Extended Bose–Hubbard model on the triangular tube at filling 1/3

Each site of the infinite triangular tube (three legs, joined by a triangle of rungs at every step) holds any number of bosons, n = b†b. A site has 2 leg bonds and 2 rung bonds.
H = −Σ_leg K_ij − Σ_rung K_ij + 5 Σ_leg n_i n_j + 5 Σ_rung n_i n_j + Σ u_i, with K_ij = b_i†b_j + h.c. and u = 20n(n − 1).
Bound e, the lowest energy per site at mean density ⟨n⟩ = 1/3.

Bounds and percentage ranges are rounded outwards (lower ends down, upper ends up). Gaps and other percentages come from the printed numbers.

Anderson's bound writes H as a sum of overlapping cluster Hamiltonians h, each at least its lowest level. A chemical potential handles the density: replacing u by v = u + 4n shifts e by 4/3. Each h conserves N = Σ n, so small N can be diagonalized (levels at or near the minimum are rounded down, to certified floors). For the tail of large N, h is bounded by a sum of one-site floors, since ±K_ij ≤ n_i + n_j, and n_i n_j ≥ 0.
A leg bond has h = −K₁₂ + 5n₁n₂ + ¼(v₁ + v₂). On |1, 1⟩, |2, 0⟩ (symmetrized) it is [7, −2; −2, 12]. For N = 0…2 the lowest levels are 0, −0.0001, 6.298. For whole n the floor is 5n² − 5n ≥ 0 on each end, so h ≥ 0 for all N.
A rung bond has the same h as a leg bond.
So e ≥ −4/3 − 0.0001 − 0.0001 ≥ −1.334.

For the star of bonds around a site, let h be 0.31u + 0.07n at the centre, plus the mean of 0.34u − 0.49n − K + 5n n_centre over its 2 leg neighbours, plus the mean of 0.35u − 0.48n − K + 5n n_centre over its 2 rung neighbours. For N = 0…5 the lowest levels are 0, −1.098, −0.972, −1.011, −1.1017, 5.079. For whole n the floor is 6.2n² − 8.13n ≥ 5n − 6.93 on the centre, 3.4n² − 4.145n ≥ 5n − 5.745 on each of 2 tips and 3.5n² − 4.24n ≥ 5n − 5.74 on each of 2 tips, so h ≥ 5N − 29.9, which is at least 0.1 from N = 6 on. The stars add up to H with u replaced by u − 0.9n, so e ≥ 0.3 − 1.1017 ≥ −0.802.

Trial states bound e from above. The best Gutzwiller product of one-site states that was found has probabilities P(0), P(1), … ≈ 0.064, 0.936, <0.001, … with |⟨b⟩| = 0.27 on 2 of 6 sites, and 0.993, 0.007, <0.001, … with |⟨b⟩| = 0.08 on 2 of 6 sites, and 0.944, 0.056, <0.001, … with |⟨b⟩| = 0.23 on 2 of 6 sites. From its unrounded amplitudes, on-site energy 0.0045, neighbours' interaction 0.1263 and hopping −0.1348 give e ≤ −0.004. Products of clusters of 2 sites, holding 1/2 of the leg bonds, give −0.046. Matrix-product states of bond dimension 2, 4, 8 and 12 give −0.310, −0.416, −0.496 and −0.507.

In the table, a cluster's bonds first have equal weights within a class, each with its share of its ends. Then each u, n, K_ij and n_i n_j gets its own weight. The chemical potential is optimized for every entry. Sectors up to the listed N (lower for a row's smaller clusters) are certified one by one, on symmetric states, which hold the lowest level by Perron–Frobenius. A double star is a bond and every bond that touches it. A star's rim is the bonds among its tips. 'With all neighbours' adds every adjacent site, and all bonds among them. Gaps from the reweighted bounds to −0.507 are relative to T = 0.810, the size of the hopping energy in the matrix-product state.
clusters | sites | N ≤ | states in the largest sector | e ≥ (equal) | e ≥ (reweighted) | gap | seconds
bonds | 2, 2 | 24 | 13 | −1.334 | −1.334 | 102% | 0.1
triangles + leg bonds | 3, 2 | 4 | 4 | −1.334 | −1.334 | 102% | 0.04
4-rings | 4 | 5 | 14 | −0.891 | −0.891 | 47% | 0.02
stars | 5 | 6 | 80 | −0.994 | −0.800 | 36% | 0.07
stars with their rims | 5 | 6 | 80 | −0.821 | −0.684 | 22% | 0.1
sections 2 sites long | 6 | 7 | 76 | −0.789 | −0.789 | 35% | 0.04
double stars | 8, 7 | 11 | 6036 | −0.775 | −0.634 | 16% | 2
bonds with all neighbours | 8, 7 | 11 | 8334 | −0.689 | −0.602 | 12% | 3
triangles with all neighbours | 9 | 12 | 10959 | −0.653 | −0.577 | 8.6% | 3

Once averaged over the lattice's symmetries, a state has the same ⟨n⟩, ⟨u⟩ and ⟨K⟩ throughout each class, and reweighting exploits that. The optimum of the equally weighted triangles with all neighbours has these uncertified averages:
part | averages | its best share of the class's u or K
α: 3 sites of degree 4 | ⟨n⟩ = 0.33, ⟨u⟩ = 0.015 | 0.78
β: 6 sites of degree 3 | ⟨n⟩ = 0.33, ⟨u⟩ = 0.015 | 0.22
3 rung bonds α–α | ⟨K⟩ = 0.41 | 1.00
6 leg bonds α–β | ⟨K⟩ = 0.44 | 1.00
6 rung bonds β–β | ⟨K⟩ = 0.53 | <0.01
After reweighting, ⟨u⟩ = 0.017 on sites, ⟨K⟩ = 0.49 to 0.51 on rung bonds and ⟨K⟩ = 0.39 on leg bonds. Leaving the weights of n, of u or of the bonds unoptimized gives −0.578, −0.585 or −0.653. With all weights free, also making equivalent sites agree on every P(n) up to n = 4 adds nothing visible. At the reweighted optimum (−0.577) the 9-site cluster has N = 3, and P(n) ≈ 0.667, 0.333, <0.001, … on a site of degree 4, against 0.667, 0.333, <0.001, … in the matrix-product state. Thus −0.577 ≤ e ≤ −0.507, and the Gutzwiller bound is too high by 62% to 71% of T.

With the hopping scaled by s, using reweighted triangles with all neighbours:
s | e ≥ | Gutzwiller e ≤ | its largest |⟨b⟩|
1/4 | −0.084 | 0.001 | 0
1/2 | −0.208 | 0.001 | 0
3/4 | −0.374 | 0.001 | 0
5/4 | −0.810 | −0.107 | 0.53
3/2 | −1.063 | −0.345 | 0.51
2 | −1.601 | −0.878 | 0.52
As e is concave in s, the true hopping energy at s = 1 is at least (−1.601 + 0.507)/1 = −1.094 and at most (−0.507 + 0.208)/0.5 = −0.598.